Binary alloy on the hexagonal diamond lattice, with V₁, V₁′, V₂ and V₃

The infinite hexagonal diamond lattice has sites (1,0,−1), (0,0,0), (0,0,3), (1,0,4), repeated with periods (1,1,0), (−1,2,0) and (0,0,8), with metric R² = 8x² + 8xy + 8y² + z². Each site has an occupation n = 0 or 1, and H = Σ V nᵢnⱼ, counting each pair once, with couplings labelled by symmetry class. A solute atom has n = 1, and a host atom n = 0.

class | R² | example | pairs per site
1 | 9 | (1,0,−1) to (0,0,0), Δz = ±1 | 3/2
1′ | 9 | (0,0,0) to (0,0,3), Δz = ±3 | 1/2
2 | 24 | (0,0,0) to (1,1,0), Δz = 0 | 3
3 | 25 | (0,0,−5) to (0,0,0) | 1/2

Bound the least energy per site E₀ at each concentration θ from 0 to 1/2, for (V₁, V₁′, V₂, V₃) = (4, −1, −2, 2), (10, −2, 6, 7) and (10, −5, 4, 2).

With spatial averages θ = ⟨n⟩ and P = ⟨nᵢnⱼ⟩, the energy per site is E = (3/2)V₁P₁ + (1/2)V₁′P₁′ + 3V₂P₂ + (1/2)V₃P₃. An inequality that holds in every state of a small cluster can be averaged over all the cluster's symmetry images. That makes it a linear constraint on these moments in any configuration, periodic or not. Below, a, b, c, … are the values on a cluster's sites, in order, and brackets give the classes of their pairs. Coexisting domains of two structures attain the chord between their points (θ, E). Kanamori's method proves a chord to be E₀ by writing E minus the chord as a sum of nonnegative terms.

For (4, −1, −2, 2), E = 6P₁ − (1/2)P₁′ − 6P₂ + P₃. A search of periodic cells suggests these structures, with moments (θ, P₁, P₁′, P₂, P₃):
I: the pure host; (0, 0, 0, 0, 0); E = 0
II: solute atoms only where z ≡ 0 mod 3 (12-site cell, space group P6₃/mmc); (1/3, 0, 1/3, 1/3, 0); E = −13/6
III: solute atoms only where z ≡ 1 mod 2 (4-site cell, space group P6₃mc); (1/2, 0, 0, 1/2, 0); E = −3

On the pair a (0,0,0), b (0,0,3) [in class 1′], L₁ = ⟨b(1−a)⟩ = θ − P₁′ ≥ 0.
On (0,0,0), (1,1,0) [in class 2], L₂ = ⟨a(1−b)⟩ = θ − P₂ ≥ 0.
Chord I–II is exact, as E + (13/2)θ = (1/2)L₁ + 6L₂ + 6P₁ + P₃ ≥ 0.
On the 4-site cluster a (0,0,0), b (0,0,3), c (1,0,4), d (1,0,−1) [bc, da in class 1; ab in 1′; cd in 3], one of a = b, b ≠ c, c ≠ d, d ≠ a must fail. Their failure rates obey (2θ − 2P₁′) + 2(1 − 2θ + 2P₁) + (1 − 2θ + 2P₃) ≥ 1, or L₃ = 1 − 2θ + 2P₁ − P₁′ + P₃ ≥ 0.
Chord II–III is exact, as E − (−5θ − 1/2) = 6L₂ + (1/2)L₃ + 5P₁ + (1/2)P₃ ≥ 0.

The formation energies E − (1/2)θ are −7/3 (II) and −13/4 (III). A linear program at fixed θ also bounds E₀, starting from the range that the one-site moment leaves each term alone (Fréchet's inequalities). The table gives its bound at the θ of II and III as larger clusters are admitted, and the worst gap there, relative to the 25/8 by which III beats a random arrangement with the same θ, which has E = 1/8.

θ | 1/3 | 1/2 | gap
each term alone (Fréchet) | −13/6 | −13/4 | 8.0%
plus L on ≤ 4 sites | −13/6 | −3 | 0

For (10, −2, 6, 7), E = 15P₁ − P₁′ + 18P₂ + (7/2)P₃. The candidates are:
I: θ = 0, E = 0
IV: solute atoms only where 2x + z ≡ 0, 3 mod 10 (20-site cell, space group C2/c); (1/5, 0, 1/5, 0, 0); E = −1/5
V: solute atoms only at (0,2,−1), (0,0,0), (1,1,3), (1,3,4), with periods (0,0,8), (2,2,0), (−2,4,0) (16-site cell, space group Cmce); (1/4, 0, 0, 0, 0); E = 0
VI: solute atoms only where x + z ≡ 0 mod 3 (12-site cell, space group C2/c); (1/3, 1/9, 1/3, 0, 0); E = 4/3
VII: solute atoms only where 2x + z ≡ 0, 3, 4, 7 mod 10 (20-site cell, space group C2/c); (2/5, 2/15, 2/5, 1/15, 0); E = 14/5
VIII: solute atoms only where x − y + 3z ≡ 0, 1 mod 6 (8-site cell, space group Pnnm); (1/2, 1/6, 0, 1/6, 0); E = 11/2

Chord I–IV is exact, as E + θ = L₁ + 15P₁ + 18P₂ + (7/2)P₃ ≥ 0.
On the centred tetrahedron a (1,0,−4), b (1,0,−1), c (2,−1,0), d (0,0,0), e (1,1,0) [bc, bd, be in 1; ab in 1′; cd, ce, de in 2; ac, ad, ae in a further class 2′, with R² = 24], the integer N = b+c+d+e−a has ⟨N⟩ = 3θ and ⟨N²⟩ = 5θ + 6P₁ − 2P₁′ + 6P₂ − 6P₂′, so N(N−1) ≥ 0 gives θ + 3P₁ − P₁′ + 3P₂ − 3P₂′ ≥ 0. On a (1,0,−1), b (2,−1,0), c (0,0,0), d (1,1,0), e (1,0,4) [ab, ac, ad in 1; bc, bd, cd in 2; be, ce, de in 2′; ae in 3], N = a+b+c+d+e has ⟨N⟩ = 5θ and ⟨N²⟩ = 5θ + 6P₁ + 6P₂ + 2P₃ + 6P₂′, so (N−1)(N−2) ≥ 0 gives 1 − 5θ + 3P₁ + 3P₂ + P₃ + 3P₂′ ≥ 0. Adding these two cancels P₂′ and leaves L₄ = 1 − 4θ + 6P₁ − P₁′ + 6P₂ + P₃ ≥ 0.
Chord IV–V is exact, as E − (4θ − 1) = L₄ + 9P₁ + 12P₂ + (5/2)P₃ ≥ 0.
On the tetrahedron a (1,0,−1), b (2,−1,0), c (0,0,0), d (1,1,0) [ab, ac, ad in 1; bc, bd, cd in 2], N = a+b+c+d has ⟨N⟩ = 4θ and ⟨N²⟩ = 4θ + 6P₁ + 6P₂, so (N−1)(N−2) ≥ 0 gives L₅ = 1 − 4θ + 3P₁ + 3P₂ ≥ 0.
Chord V–VI is exact, as E − (16θ − 4) = L₄ + 3L₅ + 3P₂ + (5/2)P₃ ≥ 0.
On (2,−1,0), (0,0,0), (1,1,0) [all pairs in class 2], (a+b+c−1)(a+b+c−2) ≥ 0 gives L₆ = 1 − 3θ + 3P₂ ≥ 0.
Chord VI–VII is exact, as E − (22θ − 6) = L₁ + 5L₅ + L₆ + (7/2)P₃ ≥ 0.
On the centred tetrahedron a (1,0,−4), b (1,0,−1), c (2,−1,0), d (0,0,0), e (1,1,0) [bc, bd, be in 1; ab in 1′; cd, ce, de in 2; ac, ad, ae in 2′], N = b+c+d+e−a has ⟨N⟩ = 3θ and ⟨N²⟩ = 5θ + 6P₁ − 2P₁′ + 6P₂ − 6P₂′, so (N−1)(N−2) ≥ 0 gives 1 − 2θ + 3P₁ − P₁′ + 3P₂ − 3P₂′ ≥ 0. On a (1,0,−1), b (2,−1,0), c (0,0,0), d (1,1,0), e (1,0,4) [ab, ac, ad in 1; bc, bd, cd in 2; be, ce, de in 2′; ae in 3], N = a+b+c+d+e has ⟨N⟩ = 5θ and ⟨N²⟩ = 5θ + 6P₁ + 6P₂ + 2P₃ + 6P₂′, so (N−2)(N−3) ≥ 0 gives 3 − 10θ + 3P₁ + 3P₂ + P₃ + 3P₂′ ≥ 0. Adding these two cancels P₂′ and leaves L₇ = 4 − 12θ + 6P₁ − P₁′ + 6P₂ + P₃ ≥ 0.
Chord VII–VIII is exact, as E − (27θ − 8) = 3L₅ + L₆ + L₇ + (5/2)P₃ ≥ 0.
The formation energies E − (71/2)θ are −73/10 (IV), −71/8 (V), −21/2 (VI), −57/5 (VII) and −49/4 (VIII). At θ = 1/2 the linear program's bound, with Fréchet's inequalities always kept, drops from 11/2 to 5 without L₆ and 31/6 without L₇. No other single L matters there.

For (10, −5, 4, 2), E = 15P₁ − (5/2)P₁′ + 12P₂ + P₃. The candidates are:
I: θ = 0, E = 0
IV: θ = 1/5, E = −1/2
IX: solute atoms only at (0,2,−1), (0,0,0), (0,0,3), (0,2,4), with periods (0,0,8), (2,2,0), (−2,4,0) (16-site cell, space group P6₃/mmc); (1/4, 0, 1/4, 0, 1/4); E = −3/8
X: solute atoms only where 2x + z ≡ 0, 1, 3, 8 mod 10 (20-site cell, space group C2/c); (2/5, 1/15, 2/5, 2/15, 1/5); E = 9/5
XI: solute atoms only where x + y ≡ 0 mod 2 (8-site cell, space group Pmma); (1/2, 1/6, 1/2, 1/6, 1/2); E = 15/4

Chord I–IV is exact, as E + (5/2)θ = (5/2)L₁ + 15P₁ + 12P₂ + P₃ ≥ 0.
Chord IV–IX is exact, as E − ((5/2)θ − 1) = (3/2)L₁ + L₄ + 9P₁ + 6P₂ ≥ 0.
On a (1,0,−1), b (2,−1,0), c (0,0,0), d (1,1,0), e (1,0,4) [ab, ac, ad in 1; bc, bd, cd in 2; be, ce, de in 2′; ae in 3], N = a+b+c+d+e has ⟨N⟩ = 5θ and ⟨N²⟩ = 5θ + 6P₁ + 6P₂ + 2P₃ + 6P₂′, so (N−1)(N−2) ≥ 0 gives 1 − 5θ + 3P₁ + 3P₂ + P₃ + 3P₂′ ≥ 0. On the centred tetrahedron a (1,0,−4), b (1,0,−1), c (2,−1,0), d (0,0,0), e (1,1,0) [bc, bd, be in 1; ab in 1′; cd, ce, de in 2; ac, ad, ae in 2′], N = 2b+c+d+e−a has ⟨N⟩ = 4θ and ⟨N²⟩ = 8θ + 12P₁ − 4P₁′ + 6P₂ − 6P₂′, so (N−1)(N−2) ≥ 0 gives 1 − 2θ + 6P₁ − 2P₁′ + 3P₂ − 3P₂′ ≥ 0. Adding these two cancels P₂′ and leaves L₈ = 2 − 7θ + 9P₁ − 2P₁′ + 6P₂ + P₃ ≥ 0.
Chord IX–X is exact, as E − ((29/2)θ − 4) = (1/2)L₁ + 2L₅ + L₈ ≥ 0.
On a (1,0,−1), b (2,−1,0), c (0,0,0), d (1,1,0), e (1,0,4) [ab, ac, ad in 1; bc, bd, cd in 2; be, ce, de in 2′; ae in 3], N = a+b+c+d+e has ⟨N⟩ = 5θ and ⟨N²⟩ = 5θ + 6P₁ + 6P₂ + 2P₃ + 6P₂′, so (N−2)(N−3) ≥ 0 gives 3 − 10θ + 3P₁ + 3P₂ + P₃ + 3P₂′ ≥ 0. On the centred tetrahedron a (1,0,−4), b (1,0,−1), c (2,−1,0), d (0,0,0), e (1,1,0) [bc, bd, be in 1; ab in 1′; cd, ce, de in 2; ac, ad, ae in 2′], N = 2b+c+d+e−a has ⟨N⟩ = 4θ and ⟨N²⟩ = 8θ + 12P₁ − 4P₁′ + 6P₂ − 6P₂′, so (N−1)(N−2) ≥ 0 gives 1 − 2θ + 6P₁ − 2P₁′ + 3P₂ − 3P₂′ ≥ 0. Adding these two cancels P₂′ and leaves L₉ = 4 − 12θ + 9P₁ − 2P₁′ + 6P₂ + P₃ ≥ 0.
Chord X–XI is exact, as E − ((39/2)θ − 6) = (1/2)L₁ + 2L₅ + L₉ ≥ 0.
The formation energies E − (51/2)θ are −28/5 (IV), −27/4 (IX), −42/5 (X) and −9 (XI). At θ = 1/2 the linear program's bound drops from 15/4 to 7/2 without L₅ and 13/4 without L₉. No other single L matters there.

The searches whose results were kept took 1 s.